A strict-correlation bound on the ground state of three electrons hopping on 7 sites of a kagome lattice

A finite lattice model has three spin-polarized electrons, at most one per site. Along two unit vectors at 60°, the sites are A (1,0), B (1,1), C (0,2), D (1,2), E (2,2), F (1,3), G (0,4):

  A
   B
  C D E
     F
    G

The Coulomb pair energy 36/r is rounded to w = 36, 21, 18, 14, 12, 10 at squared distances r² = 1, 3, 4, 7, 9, 13. A uniform field, adding 4 per unit of the first coordinate, gives the rounded site energies v = A 4, B 4, C 0, D 4, E 8, F 4, G 0. With n_i counting the particles on site i, the Hamiltonian is Ĥ = T + Σ v_i n_i + W, where W is the total repulsion and T hops with amplitude −t = −5 along the bonds AB, BC, BD, CD, DE, DF, EF, FG. E₀ is its lowest eigenvalue.

Bounds are rounded outwards (lower ones down, upper ones up). Gaps come from the printed numbers.

The pair energies are
   B  C  D  E  F  G
A 36 21 18 14 12 10
B    36 36 21 18 14
C       36 18 21 18
D          36 36 21
E             36 18
F                36

Upper bounds. Without hopping, the best configuration (list of occupied sites) is ACG, with repulsion 21 + 10 + 18 = 49 and site energy 4, so E₀ ≤ 53. A trial vector from diagonalizing 35 states gives E₀ ≤ 42.10, with ⟨n⟩ = A 0.93, B 0.12, C 0.33, D 0.34, E 0.23, F 0.14, G 0.91. Gaps are relative to the 10.90 that hopping gains.

Lower bounds. For any potential u, Ĥ = (T + Σ (v_i + u_i) n_i) + (W − Σ u_i n_i). The first part describes free fermions, and is at least the sum of its lowest filled levels, which are rounded down here. The second is classical, and is at least its minimum over the 35 configurations.
1. Take u = 0. The filled levels sum to −9.92 − 4.24 + 1.11 = −13.05. The classical minimum is 42, at AEG. So E₀ ≥ 28.95 (gap 121%).
2. Take u = −v, which leaves bare hopping. The filled levels sum to −13.43 − 7.08 − 1.68 = −22.19. The classical minimum is 49 + 4 = 53, at ACG. So E₀ ≥ 30.81 (gap 104%).
3. Take the mean field of the trial occupations, Σ_{j≠i} w_ij ⟨n_j⟩, rounded and shifted: u = (0, 47, 29, 34, 24, 43, 2). The filled levels sum to 1.42 + 3.45 + 23.59 = 28.46. The classical minimum is 75 − 119 = −44, at BCF. So E₀ ≥ −15.54 (gap 529%).
4. Maximize over u, which is Kohn–Sham theory with the strictly correlated functional, and round: u = (1, 12, 7, 7, 0, 9, 4). The filled levels sum to −3.06 + 1.51 + 4.04 = 2.49. The classical minimum is 54 − 17 = 37, at ACF (tied with ACG, ADG, AEG and BEG). So E₀ ≥ 39.49 (gap 24%).

Before u is rounded, mixtures of the free ground states and of the classical minima share one density, A 0.79, B 0.21, C 0.35, D 0.36, E 0.29, F 0.25, G 0.75 (uncertified). The determinant of the filled levels is itself a trial state, with energy at most 44.8. The gap of 2.61 has two sources: the trial vector lies 1.07 above step 4's sum of levels and 1.54 above its classical minimum. Eight of the vector's likeliest configurations are
configuration | repulsion W | Σu | W − Σu above its minimum | probability
ADG | 18 + 10 + 21 = 49 | 12 | 0 | 0.303
ACG | 21 + 10 + 18 = 49 | 12 | 0 | 0.257
AEG | 14 + 10 + 18 = 42 | 5 | 0 | 0.182
AFG | 12 + 10 + 36 = 58 | 14 | 7 | 0.049
ACF | 21 + 12 + 21 = 54 | 17 | 0 | 0.049
ABG | 36 + 10 + 14 = 60 | 17 | 6 | 0.049
BEG | 21 + 14 + 18 = 53 | 16 | 0 | 0.027
ADF | 18 + 12 + 36 = 66 | 17 | 12 | 0.019

Changing the hopping, with u optimized anew and each gap relative to that hopping's gain:
t | E₀ ≥, with u = 0 | E₀ ≥, best u | E₀ ≤ | gap
1 | 43.8 | 52.351 | 52.447 | 17%
2 | 40.9 | 50.12 | 50.68 | 24%
5 | 28.9 | 39.49 | 42.10 | 24%
8 | 15.9 | 27.17 | 31.53 | 20%
20 | −37.0 | −23.77 | −17.29 | 9.2%
80 | −302.9 | −286.85 | −280.34 | 2.0%